Which importance score picks the best cubic operators

Example 1: dimethylamine, in the valence orbitals of 6-31G

Dimethylamine (C₂H₇N, SMILES CNC, with its heavy atoms numbered from the left). Its nuclei are fixed at these points, in Å:
C1 −0.021 −0.223 −1.205
N 0.15 0.561 0
C3 −0.021 −0.223 1.205
H4 0.099 0.424 −2.071
H5 −1 −0.724 −1.269
H6 0.755 −0.989 −1.233
H7 −0.514 1.331 0
H8 0.755 −0.989 1.233
H9 −1 −0.724 1.269
H10 0.099 0.424 2.071
We keep 20 electrons in 19 localized RHF/6-31G valence orbitals, freeze 6 core electrons and leave out everything beyond the span of the intrinsic atomic orbitals (built on a minimal ANO-RCC basis). Filled in Hartree–Fock: 1 = σ(C1–N), 2 = σ(C1–H4), 3 = σ(C1–H5), 4 = σ(C1–H6), 5 = sp(N), 6 = σ(N–C3), 7 = σ(N–H7), 8 = σ(C3–H8), 9 = σ(C3–H9), 10 = σ(C3–H10). Empty: 11 = σ*(C1–N), 12 = σ*(C1–H4), 13 = σ*(C1–H5), 14 = σ*(C1–H6), 15 = σ*(N–C3), 16 = σ*(N–H7), 17 = σ*(C3–H8), 18 = σ*(C3–H9), 19 = σ*(C3–H10).

H is the Hamiltonian in these orbitals, defined by its integrals rounded to doubles, and E₀ is its lowest singlet energy, in this finite basis and not the continuum. Energies are in millihartree, measured from the Hartree–Fock energy, rounded to −134.17692 hartree. Hartree–Fock means the solution that our iterations reach, which need not be the lowest. Bounds are proved, rounding errors included, and other numbers are only computed. The bounds are rounded outwards, and the windows between them come from the printed numbers. A solve can stop short of its optimum, usually by under 0.1 millihartree, so two solves of the same program can differ slightly.

A lower bound L comes from a semidefinite program that writes H − L as a sum of squares, plus terms that vanish at this electron number and spin. The P, Q and G conditions supply the squares O†O in which O is a sum of terms a_p a_q (P), of terms a†_p a†_q (Q), or of terms a†_p a_q and a constant (G). The T2′ condition supplies (C + u)†(C + u) + (C + v)(C + v)†, whose three-body parts cancel. Here C is a sum of cubic terms a†_p a_q a_r, and u and v are sums of single annihilators. We use the doublet part of T2′, in which C has spin ½ and is a sum of terms E_pq a_r, where E_pq = a†_p↑ a_q↑ + a†_p↓ a_q↓. The dual program minimizes the energy over one- and two-electron density matrices that give the vanishing terms a zero mean and no allowed square a negative one. No real state need have these relaxed density matrices. A square's mean is a quadratic form in its coefficients, so each condition says that this form's matrix has no negative eigenvalue. To write it, we normal-order the terms with respect to Hartree–Fock, and count distinct products of spin-orbital operators as orthonormal.

An upper bound comes from a trial state, for which we try two or more choices of orbitals and starting point, suggested by a rough solve with T2′, and keep the most promising. Apart from the bound, we compute the state's second-order perturbation correction, from a random sample of its terms if there are too many to sum.

A selected-CI trial state of about 1 million determinants in localized orbitals gives E₀ ≤ −203.0, and second-order perturbation theory would lower its energy by 0.17. P, Q and G give E₀ ≥ −272.4, so the window between the bounds is 69.4 wide.

The whole T2′ matrix has rows for 19³ = 6859 index triples pqr. It gives E₀ ≥ −204.6, a window of 1.6. We now start from no triples, and add them in batches. In each round every score below proposes the remaining triples that it ranks highest, we solve with each proposal, and we keep the one that gains most. The batches' sizes are drawn at random, first as 2% to 4% of all triples and then as 45% to 90% of those that we have, and rounded to one figure. We stop once we have 97% of the whole matrix's gain, or when the next batch, before rounding, would take us past 70% of its triples. The triples pqr and prq go together, with the larger of their scores. We work out the scores with energies in hartree, and add 10⁻⁷ d_p d_q d_r to break ties. Here d_p is how far the trial state's occupation of p lies from Hartree–Fock's.
- least change: the least of d_p, d_q and d_r.
- median change: the median of d_p, d_q and d_r.
- occupied indices: how many of p, q and r are occupied in Hartree–Fock.
- occupied annihilators: how many of q and r are occupied in Hartree–Fock.
- integrals: the sum of (pq|sr)² over s ≠ r.
- amplitudes: the sum over s of the squared first-order amplitude (pq|sr)/(|f_p − f_q| + |f_s − f_r|), with f the diagonal of the spin-averaged Fock matrix, when q and r are occupied and p and s empty or the reverse.
- weighted eigenvectors: the triple's diagonal element in the whole T2′ matrix at the present relaxed density matrices, times its squared coefficient in the ten lowest eigenvectors, each weighted by the size of its eigenvalue, and averaged over pqr and prq.

In order of the orbitals, d = 0.026, 0.022, 0.022, 0.023, 0.008, 0.026, 0.024, 0.023, 0.022, 0.022, 0.028, 0.022, 0.024, 0.023, 0.028, 0.025, 0.023, 0.024, 0.022.

Before trying a change, we find the lowest and the fifth-lowest eigenvalue of the enlarged T2′ matrix at the present relaxed density matrices, in thousandths. A negative eigenvalue is a violation, and any above −0.05 is shown as 0. For each proposal we also give its two highest triples, and its commonest patterns. A pattern such as e†ff says that p is an empty valence orbital and q and r are filled.

Round 1, with a batch of at most 200 triples.
score | highest triples | patterns | lowest eigenvalue | fifth
least change | (15,15,15) (11,11,11) | e†ee 29%, e†fe 28%, f†fe 16% | −4.4 | −3.1
median change | (11,15,15) (15,15,11) | e†ee 44%, e†fe 37%, f†ee 18% | −3.1 | −0.2
occupied indices | (6,6,6) (1,6,6) | f†ff 100% | 0 | 0
occupied annihilators | (15,6,6) (15,6,1) | e†ff 54%, f†ff 46% | 0 | 0
integrals | (7,16,16) (16,16,7) | e†fe 29%, f†fe 28%, e†ee 24% | −10.0 | −5.3
amplitudes | (7,16,16) (16,7,7) | e†ff 51%, f†ee 49% | −5.4 | −2.5
weighted eigenvectors | (11,1,1) (15,6,6) | f†ee 51%, e†ff 47% | −12.7 | −7.8
Gains (here and below, from the unrounded bounds), largest first: weighted eigenvectors 11.0, integrals 6.4, amplitudes 3.7, least change 0.74, median change 0.30, occupied indices 0.01, occupied annihilators 0.01.
The best proposal makes 200 triples and gives E₀ ≥ −261.4, a window of 58.4.

Round 2, with a batch of at most 100 triples.
score | highest triples | patterns | lowest eigenvalue | fifth
least change | (15,15,15) (11,11,11) | e†fe 30%, e†ee 26%, f†fe 24% | −6.2 | −3.5
median change | (11,15,15) (15,15,11) | e†ee 63%, e†fe 34% | −4.8 | −3.0
occupied indices | (6,6,6) (1,6,6) | f†ff 100% | −3.7 | −2.1
occupied annihilators | (11,6,6) (15,1,1) | e†ff 70%, f†ff 30% | −3.2 | −1.9
integrals | (16,16,7) (7,16,7) | f†fe 36%, e†fe 28%, f†ff 19% | −5.0 | −3.3
amplitudes | (1,16,11) (6,16,15) | e†ff 60%, f†ee 40% | −5.4 | −3.6
weighted eigenvectors | (11,5,1) (15,6,5) | e†ff 52%, f†ee 40% | −5.9 | −3.8
Gains, largest first: integrals 10.5, weighted eigenvectors 9.5, amplitudes 9.3, least change 4.5, median change 2.7, occupied indices 2.3, occupied annihilators 2.1.
The best proposal makes 299 triples and gives E₀ ≥ −251.0, a window of 48.0.

Round 3, with a batch of at most 200 triples.
score | highest triples | patterns | lowest eigenvalue | fifth
least change | (15,15,15) (11,11,11) | e†ee 35%, e†fe 34%, f†ee 15% | −4.5 | −2.4
median change | (11,15,15) (15,15,15) | e†ee 40%, e†fe 39%, f†ee 16% | −5.2 | −2.9
occupied indices | (6,6,6) (1,6,6) | f†ff 100% | −4.0 | −2.6
occupied annihilators | (11,6,6) (15,1,1) | e†ff 57%, f†ff 43% | −3.3 | −2.0
integrals | (11,11,3) (15,19,15) | f†ff 28%, f†fe 26%, e†fe 23% | −4.0 | −2.9
amplitudes | (1,16,11) (6,16,15) | e†ff 53%, f†ee 47% | −6.8 | −3.6
weighted eigenvectors | (18,9,8) (15,6,5) | e†ff 54%, f†ee 32%, e†ee 11% | −8.5 | −6.5
Gains, largest first: amplitudes 18.8, weighted eigenvectors 17.7, least change 5.6, integrals 5.1, median change 4.5, occupied annihilators 3.6, occupied indices 2.0.
The best proposal makes 499 triples and gives E₀ ≥ −232.2, a window of 29.2.

Round 4, with a batch of at most 300 triples.
score | highest triples | patterns | lowest eigenvalue | fifth
least change | (15,15,15) (11,11,11) | e†ee 36%, e†fe 35%, f†fe 15% | −9.4 | −3.4
median change | (11,15,15) (15,15,15) | e†fe 35%, e†ee 27%, f†fe 21% | −7.6 | −5.7
occupied indices | (6,6,6) (1,6,6) | f†ff 100% | −7.5 | −4.8
occupied annihilators | (6,6,6) (1,6,6) | e†ff 66%, f†ff 34% | −5.4 | −3.8
integrals | (11,11,3) (15,19,15) | f†fe 30%, f†ff 24%, e†ee 23% | −10.4 | −7.9
amplitudes | (16,10,7) (15,10,9) | e†ff 53%, f†ee 47% | −4.0 | −2.8
weighted eigenvectors | (16,16,16) (16,10,8) | e†ff 41%, f†ee 32%, e†ee 16% | −13.1 | −11.0
Gains, largest first: integrals 8.7, amplitudes 7.2, weighted eigenvectors 6.7, median change 4.4, occupied annihilators 4.2, least change 3.8, occupied indices 2.1.
The best proposal makes 798 triples and gives E₀ ≥ −223.5, a window of 20.5.

Round 5, with a batch of at most 400 triples.
score | highest triples | patterns | lowest eigenvalue | fifth
least change | (11,15,15) (15,11,11) | e†ee 35%, e†fe 33%, f†fe 14% | −5.9 | −2.3
median change | (11,15,15) (16,15,15) | e†fe 34%, f†fe 28%, e†ee 16% | −6.4 | −3.1
occupied indices | (1,6,6) (6,1,1) | f†ff 100% | −7.5 | −5.4
occupied annihilators | (1,6,6) (6,1,1) | e†ff 63%, f†ff 37% | −5.5 | −2.2
integrals | (5,12,5) (4,16,4) | e†fe 33%, f†fe 28%, f†ff 21% | −15.7 | −10.8
amplitudes | (16,10,7) (15,10,9) | e†ff 52%, f†ee 48% | −2.9 | −1.9
weighted eigenvectors | (19,19,19) (10,10,10) | e†ff 25%, f†ee 22%, e†fe 16% | −16.6 | −13.6
Gains, largest first: amplitudes 7.7, weighted eigenvectors 6.4, integrals 5.0, median change 3.9, occupied annihilators 3.8, least change 2.7, occupied indices 1.4.
The best proposal makes 1198 triples and gives E₀ ≥ −215.8, a window of 12.8.

Round 6, with a batch of at most 900 triples.
score | highest triples | patterns | lowest eigenvalue | fifth
least change | (11,15,15) (15,11,11) | e†fe 35%, e†ee 32%, f†fe 17% | −10.5 | −7.6
median change | (11,15,15) (16,15,15) | e†fe 36%, f†fe 24%, e†ee 21% | −7.5 | −6.6
occupied indices | (1,6,6) (6,1,1) | f†ff 100% | −14.0 | −8.6
occupied annihilators | (1,6,6) (6,1,1) | f†ff 58%, e†ff 42% | −11.4 | −6.9
integrals | (5,12,5) (4,16,4) | e†fe 36%, f†fe 30%, f†ff 17% | −16.5 | −14.0
amplitudes | (10,14,11) (2,17,15) | e†ff 54%, f†ee 46% | −3.8 | −2.6
weighted eigenvectors | (19,19,19) (10,10,10) | f†ee 19%, e†ff 18%, e†fe 18% | −17.2 | −15.1
Gains, largest first: integrals 7.0, weighted eigenvectors 4.5, median change 3.8, least change 3.4, occupied annihilators 3.0, amplitudes 2.9, occupied indices 2.6.
The best proposal makes 2097 triples and gives E₀ ≥ −208.8, a window of 5.8.

Round 7, with a batch of at most 1000 triples.
score | highest triples | patterns | lowest eigenvalue | fifth
least change | (11,15,13) (13,15,11) | e†fe 32%, f†fe 22%, e†ee 22% | −1.0 | −0.7
median change | (13,15,15) (14,15,15) | e†fe 35%, e†ee 24%, f†fe 21% | −0.9 | −0.7
occupied indices | (1,7,6) (6,7,1) | f†ff 76%, f†fe 20% | −0.9 | −0.7
occupied annihilators | (11,8,6) (15,4,1) | f†ff 57%, e†ff 43% | −1.2 | −1.1
integrals | (8,15,9) (4,11,3) | f†fe 39%, e†fe 32%, f†ff 18% | −1.2 | −1.0
amplitudes | (10,14,11) (2,17,15) | e†ff 49%, f†ee 42% | −1.0 | −0.8
weighted eigenvectors | (9,10,8) (3,4,2) | f†fe 23%, e†ff 18%, f†ee 18% | −1.6 | −1.3
Gains, largest first: weighted eigenvectors 2.7, amplitudes 2.5, occupied annihilators 2.2, integrals 1.6, median change 1.3, least change 1.2, occupied indices 1.2.
The best proposal makes 3097 triples and gives E₀ ≥ −206.1, a window of 3.1.

So 45% of the triples gain 66.3 of the possible 67.8, or 98%.

Example 2: the molecule CH₅BN₂ (SMILES BN1CN1) with its C–H7 and C–H8 bonds stretched to 1.25 Å, in the valence orbitals of 6-31G

The definitions and methods carry over from above, with every symbol now referring to this example.

The molecule CH₅BN₂ (SMILES BN1CN1, with its heavy atoms numbered from the left), with its C–H7 and C–H8 bonds stretched from 1.09 to 1.25 Å. Its nuclei are fixed at these points, in Å:
B 0.014 −0.042 −1.678
N2 −0.026 −0.028 −0.32
C 0.02 −0.645 0.937
N4 −0.132 0.783 0.83
H5 −0.027 0.975 −2.253
H6 0.099 −1.087 −2.199
H7 1.108 −1.132 1.314
H8 −0.993 −1.264 1.326
H9 0.727 1.306 1.016
We keep 22 electrons in 21 localized RHF/6-31G valence orbitals, freeze 8 core electrons and leave out everything beyond the span of the intrinsic atomic orbitals (built on a minimal ANO-RCC basis). Filled in Hartree–Fock: 1 = σ(B–N2), 2 = π(B–N2), 3 = σ(B–H5), 4 = σ(B–H6), 5 = σ(N2–C), 6 = σ(N2–N4), 7 = σ(C–N4), 8 = σ(C–H7), 9 = σ(C–H8), 10 = sp(N4), 11 = σ(N4–H9). Empty: 12 = σ*(B–N2), 13 = π*(B–N2), 14 = σ*(B–H5), 15 = σ*(B–H6), 16 = σ*(N2–C), 17 = σ*(N2–N4), 18 = σ*(C–N4), 19 = σ*(C–H7), 20 = σ*(C–H8), 21 = σ*(N4–H9).

Energies are in millihartree, measured from the Hartree–Fock energy, rounded to −174.15263 hartree.

A selected-CI trial state of about 1 million determinants in localized orbitals gives E₀ ≤ −258.7, and second-order perturbation theory would lower its energy by 0.87. P, Q and G give E₀ ≥ −357.4, so the window between the bounds is 98.7 wide.

The whole T2′ matrix has rows for 21³ = 9261 index triples pqr. It gives E₀ ≥ −262.6, a window of 3.9. We now start from no triples, and add them in batches. Here d_p is how far the trial state's occupation of p lies from Hartree–Fock's, and Γ_ps,qr = Σ_στ ⟨a†_pσ a†_sτ a_rτ a_qσ⟩ is the two-electron density matrix.
- product: d_p d_q d_r.
- relaxed Γ: the sum of Γ_ps,qr² over s in the present relaxed density matrices, for p and s different from q and r.
- discrepancy: the sum over s of the squared difference between the present relaxed Γ_ps,qr and the trial state's.
- eigenvectors: the squared coefficient of the triple in the ten lowest eigenvectors of the whole T2′ matrix at the present relaxed density matrices, each weighted by the size of its eigenvalue, and averaged over pqr and prq.
- random: a random number.

In order of the orbitals, d = 0.018, 0.041, 0.020, 0.021, 0.032, 0.038, 0.035, 0.034, 0.035, 0.012, 0.024, 0.018, 0.044, 0.018, 0.018, 0.033, 0.045, 0.038, 0.035, 0.035, 0.025.

Round 1, with a batch of at most 200 triples.
score | highest triples | patterns | lowest eigenvalue | fifth
product | (17,17,17) (13,17,17) | e†fe 34%, e†ee 31%, f†ee 18% | −4.4 | −0.4
occupied annihilators | (17,2,2) (13,2,2) | e†ff 60%, f†ff 40% | 0 | 0
relaxed Γ | (9,20,20) (8,19,19) | e†ff 54%, f†ee 46% | −10.6 | −6.4
discrepancy | (2,10,2) (10,10,2) | f†ff 36%, e†ff 27%, f†fe 26% | −3.6 | 0
eigenvectors | (20,9,9) (19,8,8) | e†ee 42%, f†ff 20%, f†fe 18% | −11.1 | −4.6
weighted eigenvectors | (20,9,9) (19,8,8) | e†ff 59%, f†ee 38% | −16.1 | −8.3
random | (15,12,7) (7,21,19) | e†fe 32%, f†fe 23%, e†ff 13% | 0 | 0
Gains (here and below, from the unrounded bounds), largest first: weighted eigenvectors 7.6, relaxed Γ 5.3, eigenvectors 3.0, discrepancy 0.38, product 0.16, occupied annihilators 0.00, random 0.00.
The best proposal makes 200 triples and gives E₀ ≥ −349.8, a window of 91.1.

Round 2, with a batch of at most 90 triples.
score | highest triples | patterns | lowest eigenvalue | fifth
product | (17,17,17) (13,17,17) | e†ee 44%, e†fe 31%, f†ee 12% | −7.5 | −3.7
occupied annihilators | (2,2,2) (18,2,2) | e†ff 58%, f†ff 42% | −3.6 | −1.6
relaxed Γ | (11,21,21) (2,13,12) | f†ee 65%, e†ff 35% | −7.6 | −4.6
discrepancy | (2,10,2) (10,10,2) | f†ff 44%, f†fe 33%, e†ff 18% | −6.1 | −2.4
eigenvectors | (17,17,17) (20,20,9) | e†ee 62%, f†ff 13%, e†fe 13% | −10.6 | −5.0
weighted eigenvectors | (11,21,21) (16,7,7) | f†ee 53%, e†ff 41% | −7.0 | −4.5
random | (10,16,15) (7,14,8) | e†fe 31%, f†fe 20%, f†ee 16% | −3.1 | −1.4
Gains, largest first: eigenvectors 8.3, relaxed Γ 6.4, weighted eigenvectors 6.3, product 1.8, occupied annihilators 1.4, discrepancy 1.2, random 0.88.
The best proposal makes 290 triples and gives E₀ ≥ −341.6, a window of 82.9.

Round 3, with a batch of at most 200 triples.
score | highest triples | patterns | lowest eigenvalue | fifth
product | (13,17,17) (17,13,13) | e†fe 36%, e†ee 20%, f†fe 19% | −4.8 | −2.7
occupied annihilators | (18,2,2) (6,2,2) | e†ff 56%, f†ff 44% | −4.3 | −2.3
relaxed Γ | (11,21,21) (2,13,12) | f†ee 56%, e†ff 44% | −9.7 | −6.8
discrepancy | (2,10,2) (10,10,2) | f†ff 36%, f†fe 29%, e†ff 18% | −8.4 | −5.0
eigenvectors | (18,18,13) (3,3,1) | f†ff 37%, e†ee 28%, e†fe 19% | −8.6 | −6.0
weighted eigenvectors | (1,12,12) (11,21,21) | f†ee 50%, e†ff 48% | −10.3 | −7.5
random | (15,8,2) (12,14,8) | f†fe 30%, e†fe 26%, f†ee 14% | −3.3 | −1.7
Gains, largest first: relaxed Γ 16.3, weighted eigenvectors 15.7, eigenvectors 9.4, discrepancy 7.0, occupied annihilators 3.0, product 2.5, random 2.2.
The best proposal makes 489 triples and gives E₀ ≥ −325.3, a window of 66.6.

Round 4, with a batch of at most 300 triples.
score | highest triples | patterns | lowest eigenvalue | fifth
product | (13,17,17) (17,13,13) | e†fe 37%, e†ee 21%, f†fe 18% | −5.3 | −3.7
occupied annihilators | (18,2,2) (6,2,2) | f†ff 57%, e†ff 43% | −5.2 | −3.8
relaxed Γ | (12,6,5) (4,17,15) | f†ee 50%, e†ff 50% | −8.5 | −5.5
discrepancy | (2,10,2) (7,10,7) | f†ff 30%, e†ff 30%, f†fe 22% | −7.9 | −5.5
eigenvectors | (21,21,11) (18,18,13) | f†ff 33%, e†ee 25%, e†fe 25% | −10.5 | −8.3
weighted eigenvectors | (18,11,11) (16,6,6) | e†ff 48%, f†ee 38% | −12.4 | −7.8
random | (8,19,6) (12,20,17) | f†fe 35%, e†fe 17%, f†ee 15% | −3.3 | −2.3
Gains, largest first: weighted eigenvectors 16.4, relaxed Γ 14.1, eigenvectors 13.5, discrepancy 10.2, occupied annihilators 5.8, product 5.0, random 4.1.
The best proposal makes 788 triples and gives E₀ ≥ −308.9, a window of 50.2.

Round 5, with a batch of at most 700 triples.
score | highest triples | patterns | lowest eigenvalue | fifth
product | (13,17,17) (17,13,13) | e†fe 34%, f†fe 25%, e†ee 17% | −5.5 | −4.7
occupied annihilators | (18,2,2) (6,2,2) | f†ff 59%, e†ff 41% | −5.9 | −4.5
relaxed Γ | (3,17,15) (15,5,3) | f†ee 49%, e†ff 46% | −6.5 | −5.4
discrepancy | (2,10,2) (7,13,7) | f†ff 28%, e†ff 28%, f†ee 21% | −10.4 | −8.7
eigenvectors | (4,15,4) (15,15,4) | e†fe 31%, f†ff 24%, e†ee 23% | −14.7 | −11.7
weighted eigenvectors | (13,15,13) (13,14,13) | e†ff 33%, f†ee 23%, f†ff 13% | −14.3 | −11.3
random | (6,3,2) (12,21,16) | f†fe 30%, e†fe 22%, f†ff 15% | −6.2 | −4.6
Gains, largest first: weighted eigenvectors 21.3, eigenvectors 19.2, discrepancy 15.4, relaxed Γ 13.3, occupied annihilators 8.1, random 7.2, product 6.4.
The best proposal makes 1488 triples and gives E₀ ≥ −287.5, a window of 28.8.

Round 6, with a batch of at most 1000 triples.
score | highest triples | patterns | lowest eigenvalue | fifth
product | (13,17,17) (18,17,17) | e†fe 34%, f†fe 30%, e†ee 16% | −5.8 | −4.3
occupied annihilators | (18,2,2) (6,2,2) | f†ff 65%, e†ff 35% | −3.3 | −2.4
relaxed Γ | (7,18,13) (2,16,16) | f†ee 43%, e†ff 42% | −3.6 | −2.7
discrepancy | (2,10,2) (9,10,9) | f†fe 29%, e†ff 27%, f†ee 22% | −8.1 | −5.5
eigenvectors | (11,11,11) (15,21,15) | f†fe 35%, e†fe 28%, f†ff 20% | −10.6 | −8.0
weighted eigenvectors | (11,11,11) (2,16,16) | f†fe 26%, e†fe 23%, f†ff 18% | −10.8 | −8.0
random | (16,14,7) (14,8,8) | f†fe 33%, e†fe 26%, f†ff 15% | −4.3 | −3.1
Gains, largest first: weighted eigenvectors 13.4, eigenvectors 12.1, discrepancy 9.0, relaxed Γ 8.5, product 6.4, occupied annihilators 4.9, random 4.9.
The best proposal makes 2487 triples and gives E₀ ≥ −274.2, a window of 15.5.

Round 7, with a batch of at most 2000 triples.
score | highest triples | patterns | lowest eigenvalue | fifth
product | (13,17,17) (13,18,17) | e†fe 32%, f†fe 30%, e†ee 14% | −3.3 | −2.6
occupied annihilators | (18,2,2) (6,2,2) | f†ff 52%, e†ff 27%, e†fe 11% | −2.8 | −2.3
relaxed Γ | (1,12,2) (2,13,1) | e†ff 26%, f†ee 26%, f†fe 22% | −3.5 | −2.8
discrepancy | (1,13,1) (11,13,11) | e†ff 26%, f†ee 25%, f†fe 24% | −3.6 | −2.7
eigenvectors | (12,13,13) (2,13,1) | f†fe 37%, e†fe 31%, f†ff 18% | −4.8 | −4.0
weighted eigenvectors | (12,13,13) (2,13,1) | f†fe 30%, e†fe 26%, f†ff 15% | −4.8 | −4.1
random | (11,16,5) (20,19,4) | f†fe 31%, e†fe 29%, f†ff 15% | −2.5 | −2.1
Gains, largest first: weighted eigenvectors 9.0, relaxed Γ 7.8, eigenvectors 7.6, discrepancy 7.4, occupied annihilators 4.9, random 4.8, product 4.5.
The best proposal makes 4486 triples and gives E₀ ≥ −265.1, a window of 6.4.

So 48% of the triples gain 92.3 of the possible 94.8, or 97%.